Testing a local energy checked on a grid for a well with an algebraic tail on the line

(a) A particle on the line has H = −d²/dx² + V with V = −12/(1 + x²) (ħ²/2m = 1). E₀ is its lowest energy. The ground state has no node, so work among even states. Put y = 1/(1 + x²) ∈ (0, 1], so that y′ = −2xy², x² = 1/y − 1 and V = −12y. Let C be the least value of Hξ/ξ at y = 1/3, 2/3 and 1, where ξ > 0 has −ξ′/ξ = x(2y + y²). Prove or refute the claim E₀ ≥ C.
(b) A particle on the line has H = −d²/dx² + V with V = −12/(1 + x²) (ħ²/2m = 1). E₀ is its lowest energy among odd states. Writing ψ = xf(|x|) makes f a radial function in 3 dimensions, with ∇²f = f″ + 2f′/x and weight x². Below, x stands for |x|. Put y = 1/(1 + x²) ∈ (0, 1], so that y′ = −2xy², x² = 1/y − 1 and V = −12y. Let C be the least value of Hξ/ξ at y = 1/3, 2/3 and 1, where ξ > 0 stands for f and has −ξ′/ξ = x(4y − y²). Prove or refute the claim E₀ ≥ C.

Bounds are rounded outwards (lower ones down, upper ones up), and in the proof C is rounded towards E₀. Gaps and percentages come from the rounded numbers as printed.

(a) The local energy is −12y + (−2y + y² + 4y³) − (4y − 3y³ − y⁴) = −18y + y² + 7y³ + y⁴, with the values
  y = 1/3: −6 + 1/9 + 7/27 + 1/81 = −455/81
  y = 2/3: −12 + 4/9 + 56/27 + 16/81 = −752/81
  y = 1: −18 + 1 + 7 + 1 = −9
so C = −752/81 < −9.283. But at y = 3/4 it is −27/2 + 9/16 + 189/64 + 81/256 = −2475/256, which is lower, so Barta's inequality with ξ does not give C.

For real W(x), integrating ‖ψ′ + Wψ‖² by parts gives H = A†A + U, with A = d/dx + W and U = V + W′ − W². As A†A ≥ 0, E₀ ≥ inf U, and a number lies under U if the difference can be written with no negative term. With W = x(ay + by²), U = −(a² + a + 12)y + (a² − 2ab + 2a − 3b)y² + (2ab − b² + 4b)y³ + b²y⁴, and inf U is largest near a = 4.48 and b = −1.72. For W = x(9y/2 − 7y²/4),
  W′ = −9y/2 + 57y²/4 − 7y³ and W² = 81y/4 − 36y² + 301y³/16 − 49y⁴/16
  U = −147y/4 + 201y²/4 − 413y³/16 + 49y⁴/16
  U + 37/4 = (1 − y)[(y − 2/3)²(44/3 − 49y/16) + 4(y − 79/96)² + 157/6912] ≥ 0
so E₀ ≥ −37/4 = −9.25. That exceeds C, so the claim is true here.

Upper bound. The mean energy of any trial state is at least E₀. The state ψ = y^a has ⟨yⁿ⁺¹⟩/⟨yⁿ⟩ = (4a + 2n − 1)/(2(2a + n)), and kinetic energy a(4a − 1)/(2(2a + 1)). So ⟨H⟩ = a(4a − 1)/(2(2a + 1)) − 3(4a − 1)/a, which has a minimum near a = 1.80, and a = 5/3 gives E₀ ≤ 85/78 − 51/5 = −3553/390 < −9.110.

A more flexible state does better. Take ψ = (1 − 7y/12)φ with φ = y^(5/2), so that ψ′/φ = x(49y²/12 − 5y). Averaging over the normalized φ², ⟨yⁿ⁺¹⟩/⟨yⁿ⟩ = (2n + 9)/(2(n + 5)), so ⟨y⟩ = 9/10, ⟨y²⟩ = 33/40, ⟨y³⟩ = 429/560 and ⟨y⁴⟩ = 1287/1792. Then
  norm = ⟨1 − 7y/6 + 49y²/144⟩ = 1 − 21/20 + 539/1920 = 443/1920
  kinetic = ⟨25y − 395y²/6 + 8281y³/144 − 2401y⁴/144⟩ = 45/2 − 869/16 + 169169/3840 − 49049/4096 = 16409/61440
  potential = ⟨−12y + 14y² − 49y³/12⟩ = −54/5 + 231/20 − 1001/320 = −761/320
and E₀ ≤ (16409/61440 − 761/320)/(443/1920) < −9.149.

So −9.250 ≤ E₀ ≤ −9.149, a gap of 3.6% of the zero-point energy (2.84). Numerically (uncertified) E₀ ≈ −9.1557. On the same scale the lower bound misses it by 3.3%, and the upper bounds −9.110 and −9.149 by 1.6% and 0.24%. C ≈ −9.2840 lies below the numerical E₀ by 4.5% of that scale.

(b) The local energy is −12y + (4y + 9y² − 4y³) − (16y − 24y² + 9y³ − y⁴) = −24y + 33y² − 13y³ + y⁴, with the values
  y = 1/3: −8 + 11/3 − 13/27 + 1/81 = −389/81
  y = 2/3: −16 + 44/3 − 104/27 + 16/81 = −404/81
  y = 1: −24 + 33 − 13 + 1 = −3
so C = −404/81 < −4.987. But at y = 1/2 it is −12 + 33/4 − 13/8 + 1/16 = −85/16, which is lower, so Barta's inequality with ξ does not give C.

For real W(x), integrating ‖f′ + Wf‖² by parts gives H = A†A + U, with A = d/dx + W and U = V + div W − W², where div W = W′ + 2W/x. With W = x(ay + by²), U = (−a² + a − 12)y + (a² − 2ab + 2a − b)y² + (2ab − b² + 4b)y³ + b²y⁴, and inf U is largest near a = 4.12 and b = −1.76. For W = x(83y/20 − 9y²/5),
  div W = 83y/20 + 101y²/10 − 36y³/5 and W² = 6889y/400 − 2573y²/80 + 909y³/50 − 81y⁴/25
  U = −10029y/400 + 3381y²/80 − 1269y³/50 + 81y⁴/25
  U + 99/20 = (1 − y)[(y − 1/2)²(2661/160 − 81y/25) + (363/160)(y − 13/22)²] ≥ 0
so E₀ ≥ −99/20 = −4.95. That exceeds C, so the claim is true here.

Upper bound. The state f = y^a has ⟨yⁿ⁺¹⟩/⟨yⁿ⟩ = (4a + 2n − 3)/(2(2a + n)), and kinetic energy 3a(4a − 3)/(2(2a + 1)). So ⟨H⟩ = 3a(4a − 3)/(2(2a + 1)) − 3(4a − 3)/a, which has a minimum near a = 1.84, and a = 2 gives E₀ ≤ 3 − 15/2 = −9/2 = −4.5.

A more flexible state does better. Take f = (1 − 2y/3)φ with φ = y^(5/2), so that f′/φ = x(14y²/3 − 5y). Averaging over the normalized φ², ⟨yⁿ⁺¹⟩/⟨yⁿ⟩ = (2n + 7)/(2(n + 5)), so ⟨y⟩ = 7/10, ⟨y²⟩ = 21/40, ⟨y³⟩ = 33/80 and ⟨y⁴⟩ = 429/1280. Then
  norm = ⟨1 − 4y/3 + 4y²/9⟩ = 1 − 14/15 + 7/30 = 3/10
  kinetic = ⟨25y − 215y²/3 + 616y³/9 − 196y⁴/9⟩ = 35/2 − 301/8 + 847/30 − 7007/960 = 259/320
  potential = ⟨−12y + 16y² − 16y³/3⟩ = −42/5 + 42/5 − 11/5 = −11/5
and E₀ ≤ (259/320 − 11/5)/(3/10) = −445/96 < −4.635.

So −4.950 ≤ E₀ ≤ −4.635, a gap of 6.7% of the binding energy. Numerically (uncertified) E₀ ≈ −4.6780. On the same scale the lower bound misses it by 5.8%, and the upper bounds −4.500 and −4.635 by 3.8% and 0.92%. C ≈ −4.9877 lies below the numerical E₀ by 6.6% of that scale.